Ground-state bootstrap of an anharmonic well in a magnetic field

A spinless particle of unit mass and charge moves in ℝ², with ħ = 1, in a uniform field B = 1 across the plane. H = ½(p − A)² + V, with A = ½B(−y, x) and
  V = 0.5x² + x⁴ − 0.5y² + 0.5y⁴ + 0.1x + 2x²y².
Bound the ground energy E₀ on both sides.

Bounds, including those on V and trial energies, are rounded outwards (lower ones down, upper ones up). Widths, growth factors and percentages come from the printed numbers, and keep two significant digits.

Expanded,
  H = 0.5p_x² + 0.5p_y² − 0.5xp_y + 0.5yp_x + x⁴ + 2x²y² + 0.5y⁴ + 0.625x² − 0.375y² + 0.1x.
Means are averaged over the symmetry y → −y with complex conjugation. The equations of motion are
  i[H, x] = p_x + 0.5y
  i[H, y] = p_y − 0.5x
  i[H, p_x] = 0.5p_y − 4x³ − 4xy² − 1.25x − 0.1
  i[H, p_y] = −0.5p_x − 4x²y − 2y³ + 0.75y
and stationarity gives
  O = y: ⟨p_y⟩ − 0.5⟨x⟩ = 0
  O = p_x: 0.5⟨p_y⟩ − 4⟨x³⟩ − 4⟨xy²⟩ − 1.25⟨x⟩ − 0.1 = 0
  O = xy: ⟨xp_y⟩ + ⟨yp_x⟩ − 0.5⟨x²⟩ + 0.5⟨y²⟩ = 0
  O = xp_x: ⟨p_x²⟩ + 0.5⟨xp_y⟩ + 0.5⟨yp_x⟩ − 4⟨x⁴⟩ − 4⟨x²y²⟩ − 1.25⟨x²⟩ − 0.1⟨x⟩ = 0
  O = yp_y: ⟨p_y²⟩ − 0.5⟨xp_y⟩ − 0.5⟨yp_x⟩ − 4⟨x²y²⟩ − 2⟨y⁴⟩ + 0.75⟨y²⟩ = 0
No operator lowers the ground energy, so ⟨O†[H, O]⟩ ≥ 0:
  O = x − iy: −⟨xp_y⟩ + ⟨yp_x⟩ + 0.5⟨x²⟩ + 0.5⟨y²⟩ + 1 ≥ 0
  O = p_x + ip_y: −0.5⟨p_x²⟩ − 0.5⟨p_y²⟩ + 4⟨x³p_y⟩ − 4⟨x²yp_x⟩ + 4⟨xy²p_y⟩ − 2⟨y³p_x⟩ + 1.25⟨xp_y⟩ + 0.75⟨yp_x⟩ + 0.1⟨p_y⟩ + 8⟨x²⟩ + 5⟨y²⟩ + 0.25 ≥ 0
  O = p_x − ip_y: 0.5⟨p_x²⟩ + 0.5⟨p_y²⟩ − 4⟨x³p_y⟩ + 4⟨x²yp_x⟩ − 4⟨xy²p_y⟩ + 2⟨y³p_x⟩ − 1.25⟨xp_y⟩ − 0.75⟨yp_x⟩ − 0.1⟨p_y⟩ + 8⟨x²⟩ + 5⟨y²⟩ + 0.25 ≥ 0
  O = p_x − ix: −⟨p_x²⟩ + 0.5⟨xp_y⟩ − 0.5⟨yp_x⟩ − 4⟨x⁴⟩ − 4⟨x²y²⟩ + 4.75⟨x²⟩ + 2⟨y²⟩ − 0.1⟨x⟩ + 1.125 ≥ 0
  O = p_y − iy: −⟨p_y²⟩ + 0.5⟨xp_y⟩ − 0.5⟨yp_x⟩ − 4⟨x²y²⟩ − 2⟨y⁴⟩ + 2⟨x²⟩ + 3.75⟨y²⟩ + 0.125 ≥ 0
Products of x and p are Weyl-ordered.

The lowest Landau level and V ≥ −0.127, which a sum of squares proves, give E₀ ≥ 0.373. With mixed moments, H equals 1.05 + v†Gv, where the positive pivots of G's Gaussian elimination show that it is a sum of squares:
  v = (p_y, ip_x, y², ixy, x², iy, x, 1), G = [0.5, −0.171, 0, 0.01, 0, −0.498, −0.25, 0; −0.171, 0.5, −0.012, 0, −0.016, 0.25, 0.964, 0.025; 0, −0.012, 0.5, 0, 0.701, −0.002, −0.001, −0.444; 0.01, 0, 0, 0.598, 0, 0.001, 0.002, 0; 0, −0.016, 0.701, 0, 1, −0.003, 0, −0.627; −0.498, 0.25, −0.002, 0.001, −0.003, 0.513, 0.408, 0.004; −0.25, 0.964, −0.001, 0.002, 0, 0.408, 1.879, 0.029; 0, 0.025, −0.444, 0, −0.627, 0.004, 0.029, 0.412], pivots ≈ 0.50, 0.44, 0.50, 0.60, 0.017, 0.0024, 0.0049, 0.016
So E₀ ≥ 1.05.

By themselves, squares O†O with O above weight 2 add nothing, since their leading terms can't cancel. They count in the rows that impose both ⟨O†O⟩ ≥ 0 and ⟨O†[H, O]⟩ ≥ 0. The weights are 1 for x and y and 2 for each momentum. The table has the least and greatest ⟨H⟩ that the constraints allow, for all O up to a weight, from exactly checked semidefinite duals. The width between them is relative to E₀ − min V ≈ 1.51.

constraints | free moments | lower | upper | width | seconds
squares only | 16 | 1.07 | none | — | 0.01
both, weight 2 | 13 | 1.07 | 1.83 | 0.50 | 0.03
both, weight 3 | 27 | 1.3831 | 1.426 | 0.028 | 0.08
both, weight 4 | 43 | 1.386062 | 1.38649 | 2.8×10⁻⁴ | 0.3
both, weight 5 | 70 | 1.38607937 | 1.38608011 | 4.9×10⁻⁷ | 2

A trial state with 46 oscillator states a mode gives E₀ ≤ 1.38607941. With constraints left out at weight 4, each bound's distance from the opposite end of the best interval, [1.38607937, 1.38607941], grows by the factor in brackets:

restriction | lower | upper
momenta appear in no product | 1.374 (×690) | 1.78 (×960)
no product of two momenta | 1.38594 (×8.0) | 1.38672 (×1.6)
no O above weight 2 mixes variables | 1.375 (×640) | 1.425 (×95)
⟨O†[H, O]⟩ ≥ 0 only to weight 3, stationarity kept | 1.3831 (×170) | 1.426 (×97)
⟨O†O⟩ only to weight 3 | 1.3844 (×96) | 1.3960 (×24)

With ⟨H⟩ at most the trial state's energy, the constraints bound other means, beside uncertified values.

mean of | certified at weight 4 | an optimum with squares only
L = xp_y − yp_x | [0.01851, 0.01859] | 0.051
x² + y² | [0.58720, 0.58738] | 0.78
x | [−0.02121, −0.02108] | −0.016
x² − y² | [−0.14578, −0.14551] | −0.28
(x² + y²)² | [0.64739, 0.64752] | 0.63

The trial states (x + iy)ᵐ exp(−(x² + y²)/4v) have energies
  m = 0: 0.25/v + 0.25v + 6.5v² ≤ 1.466 at v = 0.26
  m = 1: 0.5/v − 0.5 + 0.5v + 19.5v² ≤ 2.821 at v = 0.23
At B = 0, weight 4 and a trial state put the ground energy in [1.316324, 1.316345], so the diamagnetic shift is in [0.0697343, 0.0697555]. Keeping the zero-field state adds B²⟨x² + y²⟩/8 ≈ 0.07535, which is 8.0% above the shift's upper bound. In other fields, at weight 4:

B | E₀ | ⟨xp_y − yp_x⟩
0.5 | [1.33394, 1.33449] | [0.0091, 0.0094]
1.5 | [1.47059, 1.47091] | [0.0276, 0.0280]
2 | [1.58442, 1.58464] | [0.0369, 0.0373]